Bounding an observable with 2-RDM conditions: 7 electrons in 6 orbitals of H₂B···H···SH with H1 2.46 Å from B and 1.33 Å from S

The reacting complex H₂B···H···SH, with H1 2.46 Å from B and 1.33 Å from S, in a straight line. We keep 7 electrons in 6 atom-centred combinations of ROHF/6-31G* orbitals of the doublet, and freeze the other 18. They are 1 = sp(S→H6), 2 = s(H6), 3 = s(H1), 4 = sp(S→H1), 5 = sp(S), 6 = sp(B).

H = Σ h_pq E_pq + ½ Σ (pq|rs)(E_pq E_rs − δ_qr E_ps), where E_pq = a_p†a_q + b_p†b_q, and a and b annihilate up and down electrons. Our bounds are for this finite model, defined by these rounded integrals, with h_pq = h_qp, (pq|rs) = (qp|rs) = (rs|pq) and all others zero. Repulsion integrals under 4 were replaced by their mean field. All energies are in millihartree.
h11 = −2785, h22 = −2287, h33 = −2413, h44 = −2800, h55 = −2808, h66 = −1401, h12 = −367, h13 = −63, h14 = −157, h15 = −190, h16 = 7, h23 = 13, h24 = −66, h25 = −78, h26 = −7, h34 = −374, h35 = −59, h36 = −68, h45 = −209, h46 = 34, h56 = 9
(11|11) = 602, (11|22) = 430, (11|33) = 331, (11|44) = 497, (11|55) = 460, (11|66) = 156, (22|22) = 793, (22|33) = 256, (22|44) = 329, (22|55) = 290, (22|66) = 144, (33|33) = 813, (33|44) = 435, (33|55) = 291, (33|66) = 273, (44|44) = 602, (44|55) = 459, (44|66) = 176, (55|55) = 574, (55|66) = 144, (66|66) = 525
(12|12) = 16, (14|14) = 52, (15|15) = 56, (24|24) = 4, (25|25) = 9, (34|34) = 16, (35|35) = 9, (36|36) = 4, (45|45) = 55
(11|12) = 27, (11|14) = 31, (11|15) = 58, (11|23) = −6, (11|35) = 6, (11|36) = −4, (22|12) = 32, (22|14) = 30, (22|15) = 48, (22|23) = −7, (22|25) = −43, (22|45) = −9, (33|13) = −4, (33|14) = 30, (33|15) = −10, (33|23) = −7, (33|34) = 31, (33|35) = −45, (33|36) = −15, (33|45) = 48, (33|46) = −7, (44|14) = 31, (44|23) = −6, (44|25) = 6, (44|34) = 27, (44|35) = −4, (44|36) = −9, (44|45) = 58, (44|46) = −6, (55|12) = −15, (55|13) = 5, (55|14) = −29, (55|15) = −8, (55|23) = −4, (55|24) = 6, (55|25) = 20, (55|34) = −14, (55|35) = 20, (55|45) = −8, (66|14) = 7, (66|15) = −4, (66|35) = −14, (66|45) = 14, (66|46) = 7
(12|14) = 9, (12|15) = 14, (12|25) = −4, (12|45) = −7, (13|45) = −5, (14|15) = 7, (14|25) = −8, (14|34) = 9, (14|35) = −7, (14|45) = 6, (15|24) = −5, (15|25) = −14, (15|34) = −7, (15|35) = 6, (15|45) = −29, (25|45) = 6, (34|35) = −4, (34|45) = 14, (35|45) = −14

We want two-sided bounds on A = E62, the bond order between s(H6) and sp(B), in the lowest doublet. Which conditions matter for it? The variational 2-RDM (two-electron reduced density matrix) lower bound, or bootstrap, is a semidefinite program. Its unknowns are the one- and two-body moments (expectation values), and it minimizes ⟨H⟩ under conditions that the true state meets. The moments that it finds, the minimizer, need not be those of any state. They can be taken real, and averaged over spin rotations. For an open shell, averaging over rotations makes the program smaller but the bound weaker. We start with the sum rules ⟨N⟩ = 7, ⟨E_pq N⟩ = 7⟨E_pq⟩ and ⟨S²⟩ = ¾, and with ⟨O†O⟩ ≥ 0 for every O that removes two electrons (the P condition), adds two (Q) or moves one (G). To bound A, we minimize ⟨A⟩ or ⟨−A⟩ instead, with the ceiling ⟨H⟩ ≤ −11749.86, which is just above the energy of the trial state. At each step we try further conditions, going on to larger ones, up to a limit, if none gains much. We shortlist them by their results, and from that list keep the cheapest that narrows the range at least two thirds as much as the best. Tables also give the gain in the energy bound.

For orbital 1, say, α1 = a1†a1, β1 = b1†b1, α1′ = 1 − α1, n1 = E11, m1 = 2 − n1, q1 = n1 − 1, S1 is its spin, and s1 projects on single occupation. A configuration lists the number of electrons in each orbital. We compare with a trial state, here the lowest doublet eigenvector, at −11749.866. Its main configurations, with their weights rounded down, are 111121 34.2%, 110221 14.0%, 201121 13.4%, 021121 9.7%, 112021 9.3%, 200221 5.0%. Numbers are computed in floating point unless they are called proved. Proved bounds are rounded outwards. Unproved energies and gains can be off by 1 in their last digit, as we round them so that they add up. Working uses the printed numbers, an expectation value given without working uses the unrounded moments, and a 0 may be a small number rounded.

The trial state has ⟨A⟩ = 0.0035. Adding λA to H, made Hermitian, would change its energy by λ⟨A⟩ − ½χλ² to second order, with χ = 0.812 per hartree. So actual states with a small extra energy g can shift ⟨A⟩ by about √(2χg). P, Q and G bound the energy by −11752.235, which is g = 2.375 below the ceiling, and that suggests a range of ±0.0621. Diagonalizing H + λA for all λ shows that actual doublet states within that g shift it by −0.0622 and +0.0622 at most.

Step 1. The range is −0.0662 to 0.0735, a width of 0.1397. We always look at the end that is further from the trial state's value. Here that is the upper end, the minimizer of ⟨−A⟩. We show a few of the moments, rounded, in units of 10⁻⁴. We mostly pick ones that differ a lot from the trial state's, or that A or a test below depends on.
moment | meaning | trial state | minimizer
S1·S6 | spin correlation of sp(S→H6) and sp(B) | 6 | 49
S3·S6 | spin correlation of s(H1) and sp(B) | −171 | −269
E62 | an electron from s(H6) to sp(B) | 35 | 735
E63 | an electron from s(H1) to sp(B) | 1483 | 1529
E61n6 | an electron from sp(S→H6) to sp(B), times electrons in sp(B) | −35 | 205
E61q2 | an electron from sp(S→H6) to sp(B), times excess electrons in s(H6) | −10 | −276
E21E62 | electrons from sp(S→H6) to s(H6) and from s(H6) to sp(B) | 76 | 845
Against the trial state, the minimizer changes the terms of H that move no electrons by −0.56. Among the others, it saves most on moving an electron from s(H6) to sp(B) (−0.98), then an electron from s(H1) to sp(B) (−0.84), then an electron from sp(S) to sp(S→H6) (−0.81).

In the first two steps we search separately for broken equations ⟨[H, E_pq]⟩ = 0, and may reserve a numbered test for one of them, even if other kinds of test promise more. To find the other numbered tests, we scan thousands of simple inequalities at the minimizer, and pick a few that it breaks, favouring short ones with a large estimated gain.

(1) An eigenstate's energy doesn't change to first order when sp(B) is rotated into sp(S→H6), so ⟨[H, E16]⟩ = 0. We write out the commutator's largest terms, with the moments as plain numbers, and add the others last.
⟨[H, E16]⟩ = ⟨−324 E62 − 63 E63 + 286 E61q2 − 369 E61n6 + 7 E21 − 102 E65 + 321 E61q4 + …⟩ = −324(0.0735) − 63(0.1529) + 286(−0.0276) − 369(0.0205) + 7(0.9698) − 102(−0.0489) + 321(0.0145) + (−2.17) ≈ −34.64, which is impossible.

Erdahl's T1 condition is ⟨O†O + OO†⟩ ≥ 0 for any sum O of products of three annihilators. The three-body terms cancel.
(2) This tests the amplitude for moving an electron from sp(S→H6) to sp(B) with the T1 operators u = a1a2b6 and v = a2a6b6, writing (u,v) for ⟨u†v + vu†⟩.
(u,u) = ⟨α1α2β6 + α1′α2′β6′⟩ = ⟨¼ + ¼ q1q2 + ¼ q1q6 + ¼ q2q6 + ⅓ S1·S2 − ⅓ S1·S6 − ⅓ S2·S6⟩ = 2500 + ¼(−3962) + ¼(3) + ¼(−37) + ⅓(−4444) − ⅓(49) − ⅓(−17) = 9
(v,v) = ⟨α2α6β6 + α2′α6′β6′⟩ = ⟨½ − ½ s6 + ½ q2q6⟩ = 5000 − ½(9705) + ½(−37) = 129
(u,v) = ⟨a6†a1 − a6†a1α2 − a6†a1β6⟩ = ⟨⅓ E61 − ½ E61n6 − ⅙ E61q2 + ⅙ E21E62⟩ = ⅓(−63) − ½(205) − ⅙(−276) + ⅙(845) ≈ 63
For O = 2u − v, (O,O) = 4(9) + 129 − 4(63) = −87, which is impossible. The trial state gives 165.

T2 is like T1, but for products of a creator followed by two annihilators. Braces limit O to some orbitals. Three sets in braces give the orbitals for each of O's three factors. Doublet or quartet limits O to that spin. We can ask that a few orbitals have a positive reduced density matrix, with only the electron numbers and spins that the other orbitals can complete. Its higher moments are new unknowns, shared with any other condition on those orbitals. A triangle inequality says that the probabilities of an occupation pattern on three spin orbitals and of its opposite have a nonnegative sum. The Brillouin conditions are ⟨[H, E_pq]⟩ = 0, which holds in any eigenstate.
A condition's cost is its number of Lagrange multipliers: one for an equation or inequality, and r(r + 1)/2 for each spin block with r rows, which makes 2034 for P, Q and G.
To search for good orbitals for a type of condition, we estimate the gains of many choices for the end that we look at, solve with up to three of the most promising, and list the best for that end. Other candidates may just take the orbitals of a numbered test. In all we solve with 13 conditions, and list 8.
condition | cost | energy gain | least ⟨A⟩ | greatest ⟨A⟩ | width
(1) alone | 1 | 0.000 | −0.0321 | 0.0385 | 0.0706
(2) alone | 1 | 0.000 | −0.0662 | 0.0725 | 0.1387
Brillouin conditions | 15 | 0.000 | −0.0261 | 0.0333 | 0.0594
T2 on {5,6} | 39 | 0.000 | −0.0662 | 0.0734 | 0.1396
density matrix of {3,4,6} | 104 | 0.398 | −0.0577 | 0.0689 | 0.1266
doublet T2 on {1,6}†{1,2}{2,6} | 105 | 0.067 | −0.0654 | 0.0727 | 0.1381
T1 on {6}{2,3}{1,3,4,6} | 106 | 0.239 | −0.0597 | 0.0669 | 0.1266
all triangle inequalities | 440 | 0.038 | −0.0659 | 0.0735 | 0.1394
The Brillouin conditions close 0% of the energy gap, but 57% of the range. We keep (1) alone.

Step 2. We look at the lower end, the minimizer of ⟨A⟩.
moment | meaning | trial state | minimizer
S3·S6 | spin correlation of s(H1) and sp(B) | −171 | −402
S4·S6 | spin correlation of sp(S→H1) and sp(B) | 162 | 325
E62 | an electron from s(H6) to sp(B) | 35 | −321
E63 | an electron from s(H1) to sp(B) | 1483 | 1814
E62E36 | electrons from s(H6) to sp(B) and from sp(B) to s(H1) | 207 | −643

(3) An eigenstate's energy doesn't change to first order when sp(B) is rotated into sp(S→H1), so ⟨[H, E46]⟩ = 0.
⟨[H, E46]⟩ = ⟨87 E43 − 330 E63 − 349 E64n6 + 290 E64 + 162 E64q3 − 15 E43m3 − 426 E64m4 + …⟩ = 87(0.9527) − 330(0.1814) − 349(0.0499) + 290(−0.045) + 162(−0.0707) − 15(0.5169) − 426(−0.0174) + 3.99 ≈ −15.25, which is impossible.

(4) This tests the amplitude for moving an electron from s(H6) to s(H1) with the T2 operators u = E61a2, v = E62a1 and w = E63a1.
(u,u) = ⟨½ + ½ q1q2 − ½ q1q6 − ½ q2q6 − 2 S1·S6⟩ = 2924
(v,v) = ⟨½ + ½ q1q2 − ½ q1q6 − ½ q2q6 − 2 S2·S6⟩ = 3075
(w,w) = ⟨½ + ½ q1q3 − ½ q1q6 − ½ q3q6 − 2 S3·S6⟩ = 5914
(u,v) = ⟨−¼ − ¼ q1q2 + ¼ q1q6 + ¼ q2q6 − S1·S2 + S1·S6 + S2·S6⟩ = 2995
(u,w) = ⟨½ E12E31 − ½ E62E36⟩ = 402
(v,w) = ⟨½ E32 + ½ E32q1 + E62E36⟩ = −922
For O = 5u − 5v − w, (O,O) = 25(2924) + 25(3075) + 5914 − 50(2995) − 10(402) + 10(−922) = −7101, which is impossible. The trial state gives 7550.

T2′ extends T2 by letting each of its two squares add its own single annihilators, on any of the same orbitals, to O. The stability condition is ⟨[O†, [H, O]]⟩ ≥ 0 for every combination O of the E_pq, which keeps N and S and so can't lower the energy.
We solve with 15 conditions, and list 9.
condition | cost | energy gain | least ⟨A⟩ | greatest ⟨A⟩ | width
(4) alone | 1 | 0.001 | −0.0309 | 0.0385 | 0.0694
(3) alone | 1 | 0.000 | −0.0294 | 0.0382 | 0.0676
T2 on {6}†{1}{2,3} | 13 | 0.062 | −0.0309 | 0.0383 | 0.0692
Brillouin conditions | 15 | 0.000 | −0.0261 | 0.0333 | 0.0594
density matrix of {1,2,6} | 104 | 0.087 | −0.0292 | 0.0351 | 0.0643
quartet T2 on {1,2,3,4,6}†{1,3}{2,3} | 120 | 0.137 | −0.0319 | 0.0381 | 0.0700
T2′ on {4,6}†{2}{1,6} | 146 | 0.068 | −0.0310 | 0.0378 | 0.0688
doublet T2 on {4,6}†{2,3}{1,3,4,6} | 465 | 0.090 | −0.0276 | 0.0358 | 0.0634
stability condition | 666 | 0.000 | −0.0321 | 0.0385 | 0.0706
We keep the Brillouin conditions.

Step 3. We look at the upper end, the minimizer of ⟨−A⟩.
moment | meaning | trial state | minimizer
S1·S4 | spin correlation of sp(S→H6) and sp(S→H1) | 88 | 149
S2·S4 | spin correlation of s(H6) and sp(S→H1) | −100 | −149
E15 | an electron from sp(S) to sp(S→H6) | 118 | 134
E45 | an electron from sp(S) to sp(S→H1) | 99 | 121
E62 | an electron from s(H6) to sp(B) | 35 | 333

We solve with 6 conditions, and list 4.
condition | cost | energy gain | least ⟨A⟩ | greatest ⟨A⟩ | width
density matrices of {1,2,4}, {1,2,6} and {3,4,6} | 312 | 0.662 | −0.0209 | 0.0267 | 0.0476
stability condition | 666 | 0.000 | −0.0261 | 0.0333 | 0.0594
T2 on {1,2,3,4,6}†{3,6}{4,6} | 750 | 0.367 | −0.0225 | 0.0302 | 0.0527
density matrix of {2,3,4,6} | 846 | 1.079 | −0.0152 | 0.0229 | 0.0381
We keep the density matrix of {2,3,4,6}.

Step 4. We look at the upper end, the minimizer of ⟨−A⟩.
moment | meaning | trial state | minimizer
S1·S4 | spin correlation of sp(S→H6) and sp(S→H1) | 88 | 133
S2·S4 | spin correlation of s(H6) and sp(S→H1) | −100 | −137
E15 | an electron from sp(S) to sp(S→H6) | 118 | 124
E45 | an electron from sp(S) to sp(S→H1) | 99 | 123
E62 | an electron from s(H6) to sp(B) | 35 | 229

We solve with 14 conditions, and list 9.
condition | cost | energy gain | least ⟨A⟩ | greatest ⟨A⟩ | width
quartet T1 | 210 | 0.159 | −0.0139 | 0.0219 | 0.0358
density matrices of {1,2,6}, {3,5,6} and {4,5,6} | 312 | 0.005 | −0.0146 | 0.0218 | 0.0364
stability condition | 666 | 0.000 | −0.0152 | 0.0229 | 0.0381
density matrix of {1,2,4,5} | 846 | 0.486 | −0.0121 | 0.0192 | 0.0313
quartet T2 on {1,2,3,4,5} | 1275 | 0.486 | −0.0120 | 0.0197 | 0.0317
all of T1 | 2695 | 0.687 | −0.0076 | 0.0151 | 0.0227
quartet T2 on {1,2,3,4,5}†{1,3,4,5,6}{2,3,4,5,6} | 2850 | 0.753 | −0.0089 | 0.0162 | 0.0251
T2′ on {2,4,5}†{1,2,3}{1,3,4,5} | 2863 | 0.518 | −0.0115 | 0.0193 | 0.0308
T2′ on {1,2,4,5} | 2928 | 0.287 | −0.0135 | 0.0211 | 0.0346
We keep all of T1.

Step 5. We look at the upper end, the minimizer of ⟨−A⟩.
moment | meaning | trial state | minimizer
S1·S4 | spin correlation of sp(S→H6) and sp(S→H1) | 88 | 103
S2·S4 | spin correlation of s(H6) and sp(S→H1) | −100 | −114
E15 | an electron from sp(S) to sp(S→H6) | 118 | 126
E45 | an electron from sp(S) to sp(S→H1) | 99 | 112
E62 | an electron from s(H6) to sp(B) | 35 | 151

We solve with 16 conditions, and list 9.
condition | cost | energy gain | least ⟨A⟩ | greatest ⟨A⟩ | width
density matrix of {4,5,6} | 104 | 0.004 | −0.0075 | 0.0149 | 0.0224
T2′ on {4,5,6} | 606 | 0.001 | −0.0076 | 0.0150 | 0.0226
stability condition | 666 | 0.000 | −0.0076 | 0.0151 | 0.0227
density matrix of {1,2,3,4} | 846 | 0.219 | −0.0053 | 0.0134 | 0.0187
T2′ on {1,4,5}†{1,3,6}{1,2,3,6} | 1824 | 0.172 | −0.0058 | 0.0136 | 0.0194
quartet T2 on {1,2,3,4,5,6}†{1,3,4,5}{2,3,4,5} | 1830 | 0.263 | −0.0049 | 0.0125 | 0.0174
T2′ on {1,2,5}†{1,2,3,4,5}{1,2,3,4,5} | 4120 | 0.087 | −0.0069 | 0.0143 | 0.0212
T2′ on {1,2,3,4,5} | 10455 | 0.423 | −0.0030 | 0.0106 | 0.0136
T2 on {1,2,3,4,5,6}†{1,2,3,4}{1,2,3,5} | 11421 | 0.309 | −0.0043 | 0.0118 | 0.0161
We keep T2′ on {1,2,3,4,5}.

For comparison, we add whole conditions to P, Q and G in place of ours.
condition | cost | energy gap | width | width with the Brillouin conditions too
all of T1 | 2695 | 0.783 | 0.0751 | 0.0267
all of T2′ | 30201 | 0.021 | 0.0133 | 0.0038

For the member of the multiplet with Sz = S, which S₊ annihilates, instead of the average over rotations, P, Q and G alone would cost 5772 and leave an energy gap of 1.318.

For the conditions that we kept, the Lagrange multipliers write A and −A as constants plus terms with nonnegative expectation values (sum-of-squares certificates, too long to print). Rounding them and the trial state, checking in exact arithmetic and rounding the result outwards proves −0.0031 ≤ ⟨A⟩ ≤ 0.0107.